Ground-state bootstrap of a tetrahedron of quartic oscillators

On the whole of ℝ⁴, with ħ = 1, H = ½(p_x² + p_y² + p_z² + p_w²) + V and
  V = (x² + y² + z² + w²) + 0.25(x⁴ + y⁴ + z⁴ + w⁴) + [(x − w)² + (x − y)² + (x − z)² + (y − w)² + (y − z)² + (z − w)²] + 0.1x.
Bound the ground energy E₀ on both sides.

Bounds, including derived ones, are rounded outwards (lower ones down, upper ones up). Widths, growth factors and percentages come from the printed numbers, and keep two significant digits.

Expanded, V = 0.25x⁴ + 0.25y⁴ + 0.25z⁴ + 0.25w⁴ + 4x² − 2xy − 2xz − 2xw + 4y² − 2yz − 2yw + 4z² − 2zw + 4w² + 0.1x. The ground state is invariant under (z, w) → (w, z) and (y, z) → (z, y). The partial derivatives of V are
  V_x = x³ + 8x − 2y − 2z − 2w + 0.1
  V_y = y³ − 2x + 8y − 2z − 2w
  V_z = z³ − 2x − 2y + 8z − 2w
  V_w = w³ − 2x − 2y − 2z + 8w
Stationarity, ⟨[H, O]⟩ = 0, gives
  O = xp_x: ⟨p_x²⟩ = ⟨x⁴⟩ + 8⟨x²⟩ − 2⟨xy⟩ − 2⟨xz⟩ − 2⟨xw⟩ + 0.1⟨x⟩
  O = yp_y: ⟨p_y²⟩ = ⟨y⁴⟩ − 2⟨xy⟩ + 8⟨y²⟩ − 2⟨yz⟩ − 2⟨yw⟩
  O = p_x: ⟨x³⟩ + 8⟨x⟩ − 2⟨y⟩ − 2⟨z⟩ − 2⟨w⟩ + 0.1 = 0
  O = p_y: ⟨y³⟩ − 2⟨x⟩ + 8⟨y⟩ − 2⟨z⟩ − 2⟨w⟩ = 0
  O = xp_y − yp_x: −⟨x³y⟩ + ⟨xy³⟩ − 2⟨x²⟩ − 2⟨xz⟩ − 2⟨xw⟩ + 2⟨y²⟩ + 2⟨yz⟩ + 2⟨yw⟩ − 0.1⟨y⟩ = 0
  O = xp_z − zp_x: −⟨x³z⟩ + ⟨xz³⟩ − 2⟨x²⟩ − 2⟨xy⟩ − 2⟨xw⟩ + 2⟨yz⟩ + 2⟨z²⟩ + 2⟨zw⟩ − 0.1⟨z⟩ = 0
So E₀ = ⟨ε⟩, with ε = 0.75x⁴ + 0.75y⁴ + 0.75z⁴ + 0.75w⁴ + 8x² − 4xy − 4xz − 4xw + 8y² − 4yz − 4yw + 8z² − 4zw + 8w² + 0.15x.

Every state has ⟨O†O⟩ ≥ 0, and the ground state also has ⟨O†[H, O]⟩ ≥ 0, as O cannot lower its energy. For O = ∂_x + W, with a polynomial W, these are ⟨P⟩ ≥ 0 and ⟨N⟩ ≥ 0, where
  P = xV_x + W² − W_x, N = ½V_xx − 2WV_x + 0.5|∇W|², and likewise in the other variables.

From below:
  O = ∂_x + 0.04 + 2.8x − 0.43y − 0.43z − 0.43w − 0.01x²: P₁ = 1.0001x⁴ − 0.056x³ + 0.0086x²y + 0.0086x²z + 0.0086x²w + 15.8392x² − 4.408xy − 4.408xz − 4.408xw + 0.1849y² + 0.3698yz + 0.3698yw + 0.1849z² + 0.3698zw + 0.1849w² + 0.344x − 0.0344y − 0.0344z − 0.0344w − 2.7984
  O = ∂_y + 0.01 − 0.43x + 2.8y − 0.43z − 0.43w: P₂ = y⁴ + 0.1849x² − 4.408xy + 0.3698xz + 0.3698xw + 15.84y² − 4.408yz − 4.408yw + 0.1849z² + 0.3698zw + 0.1849w² − 0.0086x + 0.056y − 0.0086z − 0.0086w − 2.7999
  O = ∂_z + 0.01 − 0.43x − 0.43y + 2.8z − 0.43w: P₃ = z⁴ + 0.1849x² + 0.3698xy − 4.408xz + 0.3698xw + 0.1849y² − 4.408yz + 0.3698yw + 15.84z² − 4.408zw + 0.1849w² − 0.0086x − 0.0086y + 0.056z − 0.0086w − 2.7999
  O = ∂_w + 0.01 − 0.43x − 0.43y − 0.43z + 2.8w: P₄ = w⁴ + 0.1849x² + 0.3698xy + 0.3698xz − 4.408xw + 0.1849y² + 0.3698yz − 4.408yw + 0.1849z² − 4.408zw + 15.84w² − 0.0086x − 0.0086y − 0.0086z + 0.056w − 2.7999
  ε − 0.495P₁ − 0.495P₂ − 0.495P₃ − 0.495P₄ + 0.001V_x + 0.001V_y + 0.001V_z + 0.001V_w = 0.2549505x⁴ + 0.255y⁴ + 0.255z⁴ + 0.255w⁴ + 0.02872x³ − 0.004257x²y − 0.004257x²z − 0.004257x²w + 0.001y³ + 0.001z³ + 0.001w³ − 0.1149805x² − 0.002182xy − 0.002182xz − 0.002182xw − 0.1153765y² − 0.002182yz − 0.002182yw − 0.1153765z² − 0.002182zw − 0.1153765w² − 0.005509x − 0.000178y − 0.000178z − 0.000178w + 5.5431595
This is 5.484 plus a sum of squares, whose exact Gram matrix has size 9.
Hence E₀ ≥ 5.484.

From above:
  O = ∂_x + 3x: N₅ = −6x⁴ − 46.5x² + 12xy + 12xz + 12xw − 0.6x + 8.5
  O = ∂_y + 3y: N₆ = −6y⁴ + 12xy − 46.5y² + 12yz + 12yw + 8.5
  O = ∂_z + 3z: N₇ = −6z⁴ + 12xz + 12yz − 46.5z² + 12zw + 8.5
  O = ∂_w + 3w: N₈ = −6w⁴ + 12xw + 12yw + 12zw − 46.5w² + 8.5
  −ε − 0.17N₅ − 0.17N₆ − 0.17N₇ − 0.17N₈ + 0.01V_x = 0.27x⁴ + 0.27y⁴ + 0.27z⁴ + 0.27w⁴ + 0.01x³ − 0.095x² − 0.08xy − 0.08xz − 0.08xw − 0.095y² − 0.08yz − 0.08yw − 0.095z² − 0.08zw − 0.095w² + 0.032x − 0.02y − 0.02z − 0.02w − 5.779
This is −5.98 plus a sum of squares, whose exact Gram matrix has size 9.
Hence E₀ ≤ 5.98.

Give weight 1 to x, y, z and w and weight 2 to each momentum. Both conditions, for all O up to a total weight, and stationarity, for products of two such O, form a semidefinite program in the moments. Its least and greatest ⟨H⟩ bound E₀, and its duals are checked exactly. The width between the bounds is relative to the zero-point energy, E₀ − min V ≈ 5.57.

constraints | free moments | lower | upper | width | seconds
⟨V⟩ with position moments only | 24 | −0.0010 | none | — | 0.03
weight 2, without ⟨O†[H, O]⟩ ≥ 0 | 21 | 5.491 | none | — | 0.07
weight 2 (19 operators) | 32 | 5.491 | 5.658 | 0.030 | 0.1
weight 3 (55 operators) | 107 | 5.568365 | 5.5695 | 2.0×10⁻⁴ | 2
weight 4 (140 operators) | 246 | 5.56838860 | 5.56838910 | 9.0×10⁻⁸ | 57

Trial states give E₀ ≤ 5.747 (Hartree product) and E₀ ≤ 5.56838866 (15 oscillator states a variable). The bootstrap's upper bound passes the first at weight 2.

With constraints left out at weight 3, each bound's distance from the opposite end of the best interval, [5.56838860, 5.56838866], grows by the factor in brackets:

restriction | lower | upper
momenta appear in no product | 5.56807 (×13) | 5.614 (×41)
no O above weight 2 mixes variables | 5.56781 (×24) | 5.5714 (×2.7)
⟨O†O⟩ only to weight 2 | 5.491 (×3300) | 5.658 (×81)
no O of weight 3 acts on x | 5.549 (×820) | 5.588 (×18)
no O of weight 3 acts on y, z or w | 5.510 (×2500) | 5.633 (×58)

The same constraints bound other means. The further columns are uncertified.

mean of | certified at weight 3 | a loose optimum at weight 2, without ⟨O†[H, O]⟩ ≥ 0 | Hartree product state
x | [−0.01693, −0.01673] | −0.017 | −0.017
y | [−0.00747, −0.00727] | −0.0072 | −0.0076
x² | [0.19339, 0.19362] | 0.20 | 0.17
y² | [0.19317, 0.19340] | 0.20 | 0.17
xy | [0.03951, 0.03969] | 0.045 | 0.00013
zw | [0.03944, 0.03962] | 0.045 | 0 within 10⁻⁴
x⁴ | [0.1107, 0.1123] | 0.041 | 0.088
p_x² | [1.42000, 1.42057] | 1.38 | 1.46

The covariance of x and y is in [0.03938, 0.03957], so they are correlated. A Gaussian with variances 0.17, 0.17, 0.17 and 0.17, centred at (−0.02, −0.01, −0.01, −0.01), gives E₀ ≤ 5.748, above the best upper bound by 3.2% of the zero-point energy. The harmonic approximation min V + ½Σω, with min V ≈ −0.00100 and ω ≈ 1.41, 3.16, 3.16, 3.16, gives 5.444, which is provably too low.